²²Na in the d5/2–s1/2–d3/2 shell model with a surface delta force

²²Na is modelled as three protons and three neutrons outside an inert ¹⁶O core, in the finite basis of the orbits 0d5/2, 1s1/2 and 0d3/2 at ε = 0, 0.9 and 5.1 MeV. They interact only through the surface delta force −4πA δ(Ω₁₂), with all radial integrals set to 1 and A = 1.2 MeV for pairs of isospin 0 and 1 MeV for isospin 1. Bound the ground-state energy E, the lowest of 6,116 levels.

After allowing for any numerical error, bounds are rounded outwards (lower ones down, upper ones up). Gaps come from the printed numbers, and each set of other percentages is rounded to sum to 100%, counting any unlisted rest.

Diagonal elements of the interaction V, in MeV:
d5/2–d5/2, J = 0…5: −3.00, −1.95, −0.69, −1.10, −0.29, −1.71
d5/2–s1/2, J = 2, 3: −0.96, −2.40 (T = 0) and −1.20, 0 (T = 1)
d5/2–d3/2, J = 1…4: −4.32, −1.71, −0.89, −1.71 (T = 0) and 0, −0.34, 0, −1.14 (T = 1)
s1/2–s1/2, J = 0, 1: −1.00, −1.20
s1/2–d3/2, J = 1, 2: −2.40, −1.44 (T = 0) and 0, −0.80 (T = 1)
d3/2–d3/2, J = 0…3: −2.00, −1.44, −0.40, −1.44
Between J = 0 pairs in d5/2, s1/2, d3/2, V ≈ [−3.00, −1.73, −2.45; −1.73, −1.00, −1.41; −2.45, −1.41, −2.00].

Average over all determinants of protons (d5/2)³, neutrons (d5/2)³. Pair counts times means of the unrounded V, isospin 0 then 1, are 5.25·(−1.542857) + 9.75·(−0.600000) for d5/2–d5/2. With Σε = 0, this centroid gives E ≤ −13.94.

H is the sum over 15 pairs of V + (ε₁ + ε₂)/5, whose lowest eigenvalues, with their (J, T), are at least −6.502 (1, 0), −5.389 (0, 1), −3.867 (3, 0) and −3.271 (2, 0). So E ≥ 15·(−6.502) ≥ −97.53. By Yang's bound one pair state holds at most 6·20/(2·24) = 5/2 pairs, so filling the multiplets gives E ≥ (15/2)·(−6.502) + (15/2)·(−5.389) ≥ −89.19.

Minimizing ⟨H⟩ over two-body density matrices that obey necessary conditions gives a lower bound. Coupled to good angular momentum, the matrix has 63 entries. D, Q and G require ⟨O†O⟩ ≥ 0 for O = aa, a†a† and a†a, and T1 and T2 require ⟨O†O + OO†⟩ ≥ 0 for a†a†a† and a†a†a, in blocks labelled by the rank and isospin of O. Where a row's optimum clearly violates a block not yet imposed, one is named.
conditions | blocks, largest size | E ≥ | gap | violated eigenvalue | time
D | 10, 5 | −97.53 | 450% | G(0, 1): −1.1 | 40 ms
DQ | 20, 5 | −97.53 | 450% | G(0, 1): −1.1 | 50 ms
DG | 22, 8 | −39.37 | 67% | T2(5/2, 1/2): −0.11 | 80 ms
DQG | 32, 8 | −39.37 | 67% | T2(5/2, 1/2): −0.11 | 90 ms
+T1 | 45, 22 | −39.37 | 67% | T2(5/2, 1/2): −0.11 | 0.2 s
+T2 | 60, 66 | −34.75 | 37% | – | 1 s
From above, Hartree–Fock (0.3 s) gives −24.70 and diagonalization (6,116 states, 0.4 s) gives −29.14. So −34.75 ≤ E ≤ −29.14 MeV, with the lower bound from the +T2 row, whose own certificate isn't printed. Gaps to that upper bound are shares of 15.20 MeV, the trial state's gain below the centroid.

In the trial state, the DQG certificate's squares make up its gap of 10.23 MeV (G 87%, D 13%). Of its 12 G blocks, these matter most. Listed, from unrounded values, are the lowest eigenvalue at the DQ optimum, the MeV lost if the block is dropped, its squares' value in the trial state, and the main transitions in its leading square.
block | eigenvalue | loss | value | transitions
(1, 0) | −0.98 | 9.5 | 0.21 | 45% d3/2→d3/2, 24% d3/2→d5/2, 17% d5/2→d5/2
(0, 1) | −1.09 | 5.5 | 1.65 | 50% d5/2→d5/2, 38% d3/2→d3/2, 12% s1/2→s1/2
(1, 1) | −0.18 | 1.7 | 2.06 | 41% d3/2→d5/2, 23% d5/2→d5/2, 14% d5/2→d3/2
(2, 1) | −1.03 | 1.0 | 1.49 | 34% d3/2→s1/2, 23% d3/2→d5/2, 19% s1/2→d5/2
(3, 0) | −0.98 | 0.86 | 0.83 | 47% d3/2→d5/2, 23% d3/2→d3/2, 11% d5/2→d5/2
(3, 1) | −0.21 | 0.65 | 2.09 | 33% d5/2→s1/2, 25% d5/2→d5/2, 24% s1/2→d5/2
(2, 0) | −1.03 | 0.65 | 0.56 | 60% d3/2→s1/2, 16% s1/2→d3/2, 12% d3/2→d5/2

The orbits' occupations (uncertified), and the number of pairs in the fullest J = 0 isotriplet, with I the total spin:
optimum | d5/2 | s1/2 | d3/2 | pairs | ⟨I²⟩
DQ | 3.17 | 1.09 | 1.74 | <0.001 | −110.2
DQG | 3.51 | 1.41 | 1.08 | 1.60 | 0.1
+T1 | 3.51 | 1.41 | 1.08 | 1.60 | 0.1
+T2 | 3.80 | 1.39 | 0.81 | 1.49 | 0.3
Hartree–Fock | 4.32 | 1.24 | 0.44 | 0.66 | 26.0
diagonalization | 4.16 | 1.26 | 0.58 | 1.78 | 0.0

Neighbouring nuclei, with the same H, have these two lower bounds and upper bound:
nucleus | DQG | +T2, proton number fixed exactly | E ≤
²⁰Na | −18.75 | −14.25 | −11.93
²¹Na | −30.10 | −25.86 | −23.12
²²Na | −39.37 | −34.59 | −29.14
²³Na | −46.63 | −39.75 | −35.74
²⁴Na | −53.52 | −44.42 | −38.95
For ²²Na itself, fixing the proton number sharpens the result to E ≥ −34.59 MeV. Removing a neutron from ²²Na changes E by 3.28 to 11.47 MeV. E(²¹Na) + E(²³Na) − 2E(²²Na) is between −7.33 and 10.32, which leaves its sign open.